Is there a gap in a qutrit chain with the move 12 ↔ 20?

Each site of an infinite chain has the states |0⟩, |1⟩, |2⟩, and H = Σhᵢ, where hᵢ acts on 2 consecutive sites as P₁ + 2P₂, with orthogonal projectors on
P₁: 2|12⟩ + |20⟩
P₂: the span of |02⟩, |10⟩, |21⟩
Bound Δ, the infimum of the positive spectrum over all finite defects and domain walls between zero-energy states.

All bounds are rounded outwards (lower ones down, upper ones up).

The moves conserve the count N(2). Up to period 3, the repeating patterns on which no term acts are 0, 1 and 2.

Upper bounds. H maps a finite defect in such patterns only to other shapes and positions of it, and any positive level among these is at least Δ. A search of hundreds of defects for low levels gave these examples:
- …222 0 111… and …222 12 111… form a closed class, which stays in place. On it 5H = [[1,2], [2,24]]. Here the lowest level is (25 − √545)/10 ≤ 0.1655.
- …222 00 111…, …222 120 111… and …222 112 111… form a closed class, which stays in place. On it 5H = [[1,2,0], [2,15,2], [0,2,24]]. Here the lowest level is at most 0.1434, a root of 25x³ − 200x² + 391x − 52.
- …222 000 111…, …222 1200 111…, …222 1120 111… and …222 1112 111… form a closed class, which stays in place. On it 5H = [[1,2,0,0], [2,15,2,0], [0,2,15,2], [0,0,2,24]]. Here the lowest level is at most 0.1429, a root of 125x⁴ − 1375x³ + 4935x² − 6025x + 764.

On 3 sites, h₁+h₂ splits the strings on which it acts into connected classes:
002 (and 7 more with this spectrum): 2
012 020 (and 1 more with this spectrum): [[4,2], [2,11]]/5, characteristic polynomial 5x² − 15x + 8, eigenvalues (15 − √65)/10, (15 + √65)/10
021 (and 2 more with this spectrum): 4
112 120 200: [[4,2,0], [2,5,2], [0,2,1]]/5, eigenvalues 0, 3/5, 7/5
121 201 (and 1 more with this spectrum): [[14,2], [2,1]]/5, characteristic polynomial 5x² − 15x + 2, eigenvalues (15 − √185)/10, (15 + √185)/10

Lower bounds. Let εₘ be the least nonzero level of m consecutive terms with open ends. Terms more than 1 apart commute, so their products are ≥ 0, and ‖h‖ ≤ 2. Squaring the block and adding its translates, as Knabe did, then gives Δ ≥ (mεₘ − 2)/(m − 1), which no length below makes positive. A semidefinite program also looks for a γ for which H² − γH splits into positive m-term pieces and positive distant products, so Δ ≥ γ.
m | largest matrix | εₘ ≥ | in the class of | unknowns in the program | γ | seconds
2 | 3 | 0.1398 | 121 | 4 | fails (≈ −1.1) | 0.02
3 | 4 | 0.0254 | 1121 | 26 | none | 0.04
4 | 6 | 0.00571 | 11121 | 107 | none | 0.1
5 | 9 | 0.00137 | 111121 | 395 | none | 0.4
6 | 12 | 0.000339 | 1111121 | 1416 | none | 2

So Δ ≤ 0.1429, and none of these lower bounds is positive.